Weighted Anderson clusters for the spin-(1, ½, ½, 1) Heisenberg tetramerized chain

Each cell n ∈ ℤ has spins aₙ, bₙ, cₙ and dₙ of lengths 1, ½, ½ and 1 (ħ = 1), and

H = Σₙ [aₙ·bₙ + bₙ·cₙ + cₙ·dₙ + 2 dₙ·aₙ₊₁].

Bound the ground-state energy per cell, e, by sharing each coupling among its copies in a finite cluster, equally and then optimally.

Gaps and percentage ranges come from the printed, rounded bounds, and the ranges are rounded outwards (lower ends down, upper ends up).

If the translates of K add up to H, then e is at least K's lowest level. All bounds are verified and rounded outwards. On the consecutive sites b₁, c₁, d₁, a₂, b₂ (written b₁…b₂), equal shares give

K = a₂·b₂ + b₁·c₁ + c₁·d₁ + 2 d₁·a₂.

The sectors of K begin at −5.300 for total spin ½ (6 multiplets), −4.116 for 3/2 (7), −1.399 for 5/2 (4) and 3.25 for 7/2 (1). So e ≥ −5.300.

On a₁…b₂, equal shares give

K = (1/2) (a₁·b₁ + a₂·b₂) + b₁·c₁ + c₁·d₁ + 2 d₁·a₂.

The sectors of K begin at −5.312 for total spin ½ (13 multiplets), −5.107 for 3/2 (17), −3.809 for 5/2 (12), −1.236 for 7/2 (5) and 3.25 for 9/2 (1). So e ≥ −5.312.

The lowest multiplet has ⟨a₁·b₁⟩ = −0.77 and ⟨a₂·b₂⟩ = −0.60. To first order, moving part of a positive coupling to a copy with a higher mean raises the level. Optimizing and rounding gives

K = 0.25 a₁·b₁ + 0.75 a₂·b₂ + b₁·c₁ + c₁·d₁ + 2 d₁·a₂.

The sectors of K begin at −5.286 for total spin ½, −5.120 for 3/2, −3.944 for 5/2, −1.311 for 7/2 and 3.25 for 9/2. So e ≥ −5.286. This cluster's −5.285 in the table below uses the shares before rounding.

Matrix-product states of bond dimension χ give e ≤ −4.813 (χ = 2), −5.142 (χ = 4), −5.158 (χ = 8) and −5.166 (χ = 16 to 48). For 10 of the 24 clusters tried, picked by their results, the table has the lower bound with equal shares, that level's total spin, and the bound with optimized shares. A gap is the distance to −5.166 as a fraction of |e| ≈ 5.166.

cluster | spins | states | equal shares | total spin | gap | optimized | gap | time
b₁…b₂ | 5 | 72 | −5.300 | ½ | 2.6% | −5.300 | 2.6% | 0.02 s
b₁…c₂ | 6 | 144 | −5.281 | 0 | 2.2% | −5.281 | 2.2% | 0.02 s
a₁…b₂ | 6 | 216 | −5.312 | ½ | 2.8% | −5.285 | 2.3% | 0.04 s
c₁…d₂ | 6 | 216 | −5.312 | ½ | 2.8% | −5.285 | 2.3% | 0.05 s
d₁…a₃ | 6 | 324 | −5.356 | 0 | 3.7% | −5.356 | 3.7% | 0.02 s
c₁…a₃ | 7 | 648 | −5.318 | ½ | 2.9% | −5.234 | 1.3% | 0.05 s
c₁…b₃ | 8 | 1296 | −5.280 | 0 | 2.2% | −5.233 | 1.3% | 0.06 s
b₁…b₃ | 9 | 2592 | −5.250 | ½ | 1.6% | −5.203 | 0.72% | 0.1 s
b₁…c₃ | 10 | 5184 | −5.238 | 0 | 1.4% | −5.203 | 0.72% | 0.3 s
a₁…c₃ | 11 | 15552 | −5.285 | 1 | 2.3% | −5.193 | 0.52% | 1 s

So −5.193 ≤ e ≤ −5.166. The lower bound comes from the row a₁…c₃, whose shares are listed below. Optimized, c₁…a₃ already beats the −5.238 of ten spins with equal shares. The cluster d₁…a₃, which cuts c₁·d₁ on the left and a₃·b₃ on the right, leaves an optimized gap of 0.190, which is 1.7 times the 0.115 of b₁…c₂, which cuts a₁·b₁ on the left and c₂·d₂ on the right. On b₁…b₃ optimizing gains 0.047. With the rest kept equal, reweighting aₙ·bₙ, bₙ·cₙ and cₙ·dₙ alone recovers 97% of the unrounded gain; dₙ·aₙ₊₁ alone, 15% (separate gains need not add up).

On a₁…c₃, the rounded shares below, listed from left to right, prove e ≥ −5.193. At the optimum, some state of the lowest level gives all copies of a term one mean. The means are uncertified.

term | copies' means at equal shares | new shares | common mean at the optimum | trial state
aₙ·bₙ | −0.91, −0.51, −0.39 | 0.06, 0.64, 0.3 | −0.573 | −0.503
bₙ·cₙ | −0.28, −0.47, −0.65 | 0.23, 0.68, 0.09 | −0.467 | −0.521
cₙ·dₙ | −0.62, −0.53 | 0.46, 0.54 | −0.573 | −0.503
dₙ·aₙ₊₁ | −1.80, −1.84 | 1.14, 0.86 | −1.790 | −1.820

The classical energy is −3.25, so fluctuations deepen it by 58.9 to 59.8%. Linear spin-wave theory gives −5.0115, above [−5.193, −5.166].

With coupling J on dₙ·aₙ₊₁, the cluster a₁…b₂ has these rounded best shares. The upper bounds use χ ≤ 16.

J | equal-share bound | shares of aₙ·bₙ | e ≥ | e ≤
0.5 | −2.827 | 0.75, 0.25 | −2.816 | −2.778
1 | −3.593 | 0.5, 0.5 | −3.593 | −3.513
3 | −7.177 | 0, 1 | −7.121 | −7.043
4 | −9.104 | 0, 1 | −9.024 | −8.977